Weighted clusters for the transverse-field Ising ferromagnet on the maple-leaf lattice, J = (−0.5, −0.8, −1), h = 3

Spins 1/2 with Pauli matrices X, Y, Z sit on the infinite maple-leaf lattice (3⁴.6). Its 2D cell has six sites (A1 to A6), and A4(0,−1) is A4 shifted by (0,−1) cells. Each cell's 15 bonds form three symmetry classes:
class 1, J₁ = −0.5: A1–A2, A1–A5, A2–A5, A3–A4, A3–A6, A4–A6 (making triangles)
class 2, J₂ = −0.8: A1–A4(0,−1), A2–A6, A3–A5(−1,0) (making dimers)
class 3, J₃ = −1: A1–A3(1,0), A1–A6(0,−1), A2–A3, A2–A4(0,−1), A4–A5(−1,0), A5–A6 (making hexagons)
H = Σ J ZᵢZⱼ − h Σ Xᵢ counts each bond once, with h = 3. Bound the ground-state energy per site, e.

Bounds are rounded outwards (lower ones down, upper ones up), and a tiny safety margin can shift even round values. Gaps and percentages come from the printed numbers.

Let z₁, z₂, z₃ be the means of ⟨ZZ⟩ over each class and x that of ⟨X⟩ over the sites. Then e = −0.5 z₁ − 0.4 z₂ − z₃ − 3x. A site's X term anticommutes with its half of its bonds, of norm 1.9. Their squares add, so e ≥ −√(3² + 1.9²) ≥ −3.5511.

Any state bounds e from above. These repeat a unit along the given cell vectors, perhaps with commuting or disjoint gates on top, so that interval arithmetic can evaluate them on the infinite lattice.
optimized unit | repeated by | e ≤
six unentangled spins | (1,0) (0,1) | −3.0842
six spins with 15 commuting gates exp(−iθSᶻSᶻ), one a bond, in local axes | (1,0) (0,1) | −3.1472
one 16-site and one 2-site cluster | (1,2) (1,−1) | −3.1267
one 16-site and one 2-site cluster joined by two 4-site and two 3-site gates | (1,2) (1,−1) | −3.1493

For Anderson's cluster bound, spread one cell's total couplings, −3 for z₁, −2.4 for z₂, −6 for z₃ and −18 for x, over the matching terms in a cluster, to make an operator W. Averaged over its symmetry copies, ⟨W⟩ = 6e in the ground state, so e ≥ λ/6 for its lowest eigenvalue λ. The weights can be tuned, and other terms added with weights that cancel over equivalent places, since neither changes that average. These are six of 47 clusters tried with tuned weights, each the best trade-off of bound and simplicity in its size range, except II, picked as a weaker contrast:
I, A1 with four of its five neighbours: A1, A3(1,0), A5, A6(0,−1), A4(0,−1)
II, a class-1 triangle with three of its six neighbours: A1, A2, A5, A6, A3(1,0), A4(0,−1)
III, A1 with its five neighbours and one further site: A1, A3(1,0), A5, A2, A4(0,−1), A6(0,−1), A2(1,0)
IV, a class-1 triangle with its six neighbours: A1, A2, A5, A6, A3(1,0), A4(0,−1), A3, A4(1,0), A6(0,−1)
V, a triangle with its seven neighbours and one further site: A1, A5, A3(1,0), A4(1,0), A2, A6(1,0), A2(1,0), A4(0,−1), A6(0,−1), A6, A2(1,1)
VI, a class-1 triangle with its six neighbours and three further sites: A1, A2, A5, A6, A3(1,0), A4(0,−1), A3, A4(1,0), A6(0,−1), A4, A3(0,−1), A6(1,0)

The table has certified lower bounds on e, with the number of free weights in brackets. The gap is from a row's best bound to the best trial state's energy, relative to that energy's magnitude, 3.1493.
cluster | sites | bonds by class | equal weights | tuned weights | added pair terms | added three-site terms | gap | seconds
I | 5 | 2+2+2 | −3.3562 | −3.2634 (7) | −3.2633 (13) | −3.2633 (20) | 3.6% | <0.1
II | 6 | 3+3+3 | −3.2984 | −3.2762 (1) | none free | none free | 4.0% | <0.1
III | 7 | 4+2+4 | −3.3004 | −3.2258 (13) | −3.2209 (36) | −3.2207 (96) | 2.3% | 2
IV | 9 | 6+3+6 | −3.2684 | −3.2085 (4) | −3.2058 (8) | −3.2058 (22) | 1.8% | 0.7
V | 11 | 7+4+7 | −3.2694 | −3.1976 (25) | −3.1915 (118) | not run | 1.3% | 45
VI | 12 | 12+3+6 | −3.3209 | −3.2010 (7) | −3.1958 (21) | not run | 1.5% | 14
On V, tuned weights close 60% of the gap from −3.2694 and added pair terms 5.1%. The 5 sites of I beat the 6 of II by 0.0129.

Number the sites of IV from 1 to 9. Each row's terms share its weight evenly.
for | terms | equal weight | mean in a ground state of that W | tuned weight
z₁ | 1–2, 1–3, 2–3 | −1.5 | 0.368 | −3.2
z₁ | 4–7, 5–8, 6–9 | −1.5 | 0.262 | 0.2
z₂ | 1–6, 2–4, 3–5 | −2.4 | 0.372 | −2.4
z₃ | 1–5, 2–6, 3–4 | −3 | 0.377 | −3.1
z₃ | 1–9, 2–7, 3–8 | −3 | 0.338 | −2.9
x | 1, 2, 3 | −6 | 0.805 | −14
x | 4, 5, 6 | −6 | 0.874 | −3.1
x | 7, 8, 9 | −6 | 0.925 | −0.9
Equal weights let x be 0.805 on site 1 but 0.925 on the equivalent site 7. Tuning gives these two terms the weights −4.7 and −0.30, and both means become 0.877 in a mixture of the tuned W's lowest states. With these rounded weights, interval Cholesky factorization proves W ≥ −19.2509, so e ≥ −3.2085.

That optimum still tells apart operators that the lattice makes equivalent. Added terms equalize the set below, the best of up to four tried, using one of the four further free weights.
added terms | mean beforehand | weight
Y₁Y₂, Y₁Y₃, Y₂Y₃ | −0.091 | −0.91
Y₅Y₈, Y₆Y₉, Y₄Y₇ | −0.070 | 0.91
The eight earlier weights are now −4.38, 1.38, −2.4, −2.9, −3.1, −15.58, −2.16, −0.26. With this rounding, W ≥ −19.2378, so e ≥ −3.2063, a gain of 0.0022. The table's −3.2058 comes from a separate certificate, with all eight free weights tuned to seven decimals.

The best lower bound is the table's entry for V with added pair terms, whose certificate isn't printed. So −3.1915 ≤ e ≤ −3.1493, which is 0.0651 to 0.1073 below the unentangled state's −3.0842. Quantum Monte Carlo on 864 sites at temperature 1/10 gives an uncertified −3.1638 ± 0.0008, 66% of the way from the lower bound to the upper.
uncertified mean | optimum of cluster V | best trial state | difference × coefficient in e
z₁ | 0.2593 | 0.2203 | 0.0195
z₂ | 0.2878 | 0.2523 | 0.0142
z₃ | 0.3009 | 0.2717 | 0.0292
x | 0.8819 | 0.8889 | −0.0210
The last column adds up to 0.0419, which differs from cluster V's gap of 0.0422 owing to rounding.

Retuning cluster V, without added terms, at other values of h gives these bounds, beside its uncertified means:
h | e ≥ | z₁ | z₂ | z₃ | x
0 | −1.9001 | 1.00 | 1.00 | 1.00 | 0.00
1 | −2.0325 | 0.93 | 0.93 | 0.93 | 0.27
2 | −2.4461 | 0.67 | 0.68 | 0.68 | 0.58
4 | −4.1253 | 0.13 | 0.16 | 0.17 | 0.96
5 | −5.0932 | 0.08 | 0.11 | 0.12 | 0.98
7 | −7.0624 | 0.05 | 0.07 | 0.08 | 0.99
Used as a trial state at another h, the original ground state has energy e + (−x)(h − 3), which can't be below that row's bound. Since e ≤ −3.1493, h = 5 gives x ≤ (−5.0932 + 3.1493)/(−2) ≤ 0.972 and h = 2 gives x ≥ (−2.4461 + 3.1493)/1 ≥ 0.703.